A Delsarte–Yudin test of the axes through a regular simplex with 19 vertices as a ground state of 1/(r² + 2) on ℝP¹⁷

N = 19 undirected axes in ℝ¹⁸ act as classical particles. Two at an angle θ have the distance r = sin θ. The energy E sums 1/(r² + 2) over all 171 pairs, and E₀ is its minimum. The candidate is the axes through the vectors in ℝ¹⁹ with 1 entry 18 and 18 entries −1, normalized, in the hyperplane of zero sum.

Bounds are rounded outwards (lower ones down, upper ones up).

Each has squared length 342. Moving j of the positive entries, in C(1, j) C(18, j) ways, lowers the dot product by 361j, so the inner product of the unit vectors is 1 − (19/18)j. For axes these inner products are squared.

With t = cos²θ, a pair has f(t) = 1/(3 − t). The zonal polynomials of ℝP¹⁷ are P₁ = (18t − 1)/17, P₂ = (440t² − 120t + 3)/323, P₃ = (4576t³ − 2640t² + 330t − 5)/2261, … Decimals are calculated from unrounded values, and then rounded.
t | partners n | f | P₁ | P₂ | P₃
1/324 | 18 | 324/971 | −1/18 | 107/13122 | −6592/3720087
So E/N = ½ Σ n f = 2916/971. The candidate's structure factors S_k = 1 + Σ n P_k are S₁ = 0, S₂ = 836/729, S₃ = 400159/413343, so it's a 1-design. Any configuration's S_k are sums of squares, and for h = Σ c_k P_k,
2E/N = 19c₀ − h(1) + Σ n (f − h) + Σ_(k≥1) c_k S_k.
A bound needs h ≤ f and c₁, c₂, … ≥ 0.

Equality needs h to touch f at the candidate's value of t, tangentially. That takes degree 1, which the design's strength covers. At t = 1/324, f = 324/971 and f′ = 104976/942841, so the tangent is h = 320112/942841 + (99144/942841) P₁. The slack f − h = (104976/942841)(t − 1/324)²/(3 − t) is nonnegative on [0, 1).

Hence E₀/N ≥ (19c₀ − h(1))/2 = (19 × 320112/942841 − 419256/942841)/2. Both slack sums vanish exactly on the candidate, so it is a ground state, and 3.0030895 ≤ E₀/N ≤ 3.0030896. Newton's products have no negative coefficient on P₁, P₂, …, so the proof works for every f with nonnegative derivatives: the candidate is universally optimal in Cohn and Kumar's sense.